Bounds on the magnetization curve of the spin-1 Heisenberg antiferromagnet on the diamond-decorated triangular lattice, J = (1/3, 1)

Spins 1 sit on the infinite triangular lattice with every bond replaced by a bonded pair of sites, each joined to both its ends. Its 2D cell has seven sites (A, B1 to B6), and B1(1,−1) is B1 shifted by (1,−1) cells. Each cell's 15 bonds form two symmetry classes:
class 1, J₁ = 1/3: A–B1, A–B1(1,−1), A–B2, A–B2(1,−1), A–B3, A–B3(−1,0), A–B4, A–B4(−1,0), A–B5, A–B5(0,1), A–B6, A–B6(0,1) (making a connected net)
class 2, J₂ = 1: B1–B2, B3–B4, B5–B6 (making dimers)
H = Σ J Sᵢ·Sⱼ − h Σ Sᶻᵢ counts each bond once, with ħ = 1. Bound the ground-state energy per site e at every h ≥ 0, and the field h* at which all spins become polarized.

Decimal bounds and ranges are rounded outwards (lower ends down, upper ends up), the cone's coefficient of sin²θ up and its highest h down. Gaps and the trial energy's size come from the rounded bounds.

Let c₁, c₂ be the mean of ⟨S·S⟩ over each class, and m that of ⟨Sᶻ⟩, which by site letter is m = (1/7)m(A) + (6/7)m(B). Then e = (4/7)c₁ + (3/7)c₂ − hm. A piece with total spin T has Tᶻ ≤ T, so any rising line under its levels, plotted against T, is an operator inequality in Tᶻ. Averaged over the piece's symmetry copies, it holds for these means in any state. S₁, S₂, … are a piece's spins as listed, and a sum of spins shares its letter with its quantum number.

The bond A–B1 has levels −2, −1, 1 at T = 0, 1, 2, so c₁ ≥ max[−2, m(A) + m(B) − 2, 2m(A) + 2m(B) − 3].
The bond B1–B2 likewise gives c₂ ≥ max[−2, 2m(B) − 2, 4m(B) − 3].
(a) On the triangle {A, B1, B2}, T = S₁+S₂+S₃ gives S₁·S₂ + S₁·S₃ + S₂·S₃ = (1/2)T(T+1) − 3. Its lowest level for each T is −3, −2, 0, 3 at T = 0, 1, 2, 3, and Tᶻ averages to m(A) + 2m(B). So
  2c₁ + c₂ ≥ max[−3, m(A) + 2m(B) − 3, 2m(A) + 4m(B) − 4, 3m(A) + 6m(B) − 6].
(b) On the bow tie {A, B1, B2, B3, B4}, K = S₂+S₃, L = S₄+S₅, M = K+L and T = S₁+M give S₁·M + S₄·S₅ + S₂·S₃ = (1/2)T(T+1) − (1/2)M(M+1) + (1/2)L(L+1) + (1/2)K(K+1) − 5. Its lowest level for each T is −5, −5, −4, −3, 1, 6 at T = 0, 1, 2, 3, 4, 5, and Tᶻ averages to m(A) + 4m(B). So
  4c₁ + 2c₂ ≥ max[−5, m(A) + 4m(B) − 6, 4m(A) + 16m(B) − 15, 5m(A) + 20m(B) − 19].

Minimizing e under these, with c₁ ≤ 1, c₂ ≤ 1, |m(A)| ≤ 1 and |m(B)| ≤ 1, gives a broken line:
h | optimal c₁, c₂ | optimal m(A), m(B) | e ≥
0 to 1/2 | −1/4, −2 | 1/2, 0 | −1 − (1/14)h
1/2 to 1 | −1/2, −3/2 | 0, 1/4 | −13/14 − (3/14)h
1 to 10/7 | −1/2, −1 | 0, 1/2 | −5/7 − (3/7)h
10/7 to 2 | −1, 1/2 | −1/2, 7/8 | −5/14 − (19/28)h
2 to 4 | −5/4, 1 | −1, 1 | −2/7 − (5/7)h
4 to 5 | −1/4, 1 | 0, 1 | 2/7 − (6/7)h
above 5 | 1, 1 | 1, 1 | 1 − h
As e is concave in h, and its slope is at least −1, only the corners need proof, each by a positive combination of the inequalities. For example:
  h = 0: e = (1/7)c₂ + (2/7)(2c₁ + c₂) ≥ −2/7 − 5/7 = −1
  h = 10/7: e = (1/7)(c₂ − 4m(B)) + (2/49)(2c₁ + c₂ − 2m(A) − 4m(B)) + (6/49)(4c₁ + 2c₂ − m(A) − 4m(B)) ≥ −3/7 − 8/49 − 36/49 = −65/49
  h = 5: e = (6/7)(−m(B)) + (1/7)(c₂ − 4m(B)) + (1/7)(4c₁ + 2c₂ − 5m(A) − 20m(B)) ≥ −6/7 − 3/7 − 19/7 = −4

Trial states give upper bounds. In the cone state the spins have azimuth 0° at A, 110° at B1, 250° at B2, 250° at B3, 110° at B4, 250° at B5, 110° at B6 in every cell, and one polar angle θ. So e ≤ −0.5237 sin²θ + cos²θ − h cos θ, which is least at cos θ ≈ 0.3281 h, up to 1.
State 1 has each class-2 bond at its lowest level with T = Tᶻ = 0, and the other spins up: c₁ = 0, c₂ = −2 and m = 1/7, so e ≤ −6/7 − (1/7)h.
State 2 has each class-2 bond at its lowest level with T = Tᶻ = 1, and the other spins down: c₁ = −1/2, c₂ = −1 and m = 2/7, so e ≤ −5/7 − (2/7)h.
State 3 has A down and the rest up: c₁ = −1, c₂ = 1 and m = 5/7, so e ≤ −1/7 − (5/7)h.
State 4 has all spins up: c₁ = 1, c₂ = 1 and m = 1, so e ≤ 1 − h.

The pieces are added one at a time below. Gaps are relative to 0.857, the size of the trial energy at h = 0. The last column is what the inequalities allow once e is at most the trial energy, before that is rounded.
h | e ≥ from bonds | with (a) | with (b) | e ≤ | gap | m over its saturated value
0 | −2.000 | −1.143 | −1.000 | −0.857 (state 1) | 17% | ≤ 0.29
1 | −2.000 | −1.286 | −1.143 | −1.000 (state 1) | 17% | ≤ 0.72
2 | −2.286 | −1.858 | −1.715 | −1.571 (state 3) | 17% | 0.42 to 0.79
3 | −2.858 | −2.572 | −2.429 | −2.285 (state 3) | 17% | 0.61 to 0.86
4 | −3.572 | −3.286 | −3.143 | −3.000 (state 4) | 17% | 0.65 to 1.00

Above h = 5 the lower bound equals the polarized state's energy, so h* ≤ 5. The cone is lower than that state up to h = 3.047. Small tilts εu, with u = 6, −1, −1, −1, −1, −1, −1 on A, B1, B2, B3, B4, B5, B6, do better. As Σ(uᵢ − uⱼ)² is 588 and 0 by class, they change a cell's energy by ε²/2 times hΣSᵢuᵢ² − ΣJSᵢSⱼ(uᵢ − uⱼ)² = 42h − 196, which is negative for h < 14/3. So 4.666 ≤ h* ≤ 5.000.